Diffusion coefficient of an exclusion process with neighbour-dependent hopping

Each site of an infinite chain is empty (0) or holds a particle (1). Strings of adjacent sites change at these rates:
0100 ⇌ 0010: 4 both ways
0101 ⇌ 0011: 1 both ways
1100 ⇌ 1010: 2 both ways
In equilibrium the sites are independent, and 0, 1 have probabilities 2/3, 1/3. Particles are conserved, so there is no gap: if nothing else is conserved, hydrodynamics predicts that a wave of small wave number k relaxes at the rate Dk². Bound the Green–Kubo coefficient D.

Bounds are rounded outwards (lower ones down, upper ones up). Percentages come from the printed bounds, and the one after “at least” is rounded down.

The density is 1/3, and the particle number's variance per site is χ = 2/9. By the Varadhan–Spohn formula, Dχ is the infimum of ΣPc(d + δG)². The sum is over the forward moves, of probability P, rate c and particle displacement d, and δG is the change in any weighted count G of local patterns. G = 0 gives Dχ ≤ (8/81)(4) + (4/81) + (4/81)(2) = 44/81, so D ≤ 22/9.

Upper bounds. Let N count a pattern, with * for any site. Scaling one count optimally removes b²/A, where b = ΣPc·d·δG and A = ΣPc·δG². For G = N(11), the flux Pc splits by (d, δG) as (1, −1): 8/81, (1, 0): 32/81, (1, 1): 4/81. The best distinct gains from a pattern of up to 4 sites that contains no 0, alone or less its mirror image:
G | b | A | D ≤
N(11) | −4/81 | 4/27 | 2.371
N(1*1) | 4/81 | 284/729 | 2.417
N(111) | −4/243 | 4/81 | 2.420
N(11*1) | −8/729 | 184/2187 | 2.439
N(1111) | −4/729 | 4/243 | 2.437
N(1*11) − N(11*1) | 16/729 | 1168/6561 | 2.433
Together, N(11) and N(1*11) − N(11*1) have A = [[972,144], [144,1168]]/6561 and b = (−4/81, 16/729). The weights −A⁻¹b = (77/215, −36/215) remove b·A⁻¹b, and give D ≤ 2.349.

Lower bounds. Take other reversible rates a, of either sign, on the same moves, such that forward minus backward rates in a window equal h(window less its last site) − h(window less its first). Then ΣPa·δG = 0 for every G, and Cauchy–Schwarz gives Dχ ≥ (ΣPad)²/Σ(Pa²/c).
With each rule padded to 4 sites, take a = 2 for 0100→0010, 1 for 0101→0011, 1 for 1100→1010. Then h = 2[*1*] − [*11] + [1*1] − [11*], where brackets test a pattern. So Dχ ≥ (8/27)²/(14/81), and D ≥ 16/7.
With each rule padded to 6 sites, take a = 9 for 001000→000100, 8 for 001001→000101, 8 for 101000→100100, 7 for 101001→100101, 4 for 001010→000110, 4 for 001011→000111, 3 for 101010→100110, 3 for 101011→100111, 4 for 011000→010100, 3 for 011001→010101, 4 for 111000→110100, 3 for 111001→110101. Then h = 9[**1**] − [**1*1] − 5[**11*] + [**111] + [*1**1] + 4[*1*1*] − [*1*11] − 5[*11**] + [*111*] + [1**1*] − [1*1**] − [11*1*] + [111**]. So Dχ ≥ (32/27)²/(1996/729), and D ≥ 2.308.

Optimizing over all patterns, or all such rates, within a window:
sites | independent choices of a | D ≥ | D ≤ | seconds
2 | – | – | 2.371 | <0.01
3 | – | – | 2.371 | <0.01
4 | 1 | 2.285 | 2.3480 | <0.01
5 | – | – | 2.3442 | 0.01
6 | 2 | 2.309 | 2.3433 | 0.03
7 | – | – | 2.3431 | 0.2
8 | 5 | 2.3390 | 2.3430 | 0.6
10 | 14 | 2.3416 | – | 1

So 2.3416 ≤ D ≤ 2.3430, a width of 0.060% of the upper bound. The uncorrelated estimate G = 0 is too high by at least 4.3%. With the same rates at other densities (a on 8 sites, G on 7):
density | bound from G = 0 | D ≥ | D ≤
1/19 | 3.740 | 3.720 | 3.722
1/7 | 3.307 | 3.253 | 3.256
3/5 | 1.360 | 1.252 | 1.255
9/11 | 0.5786 | 0.5203 | 0.5205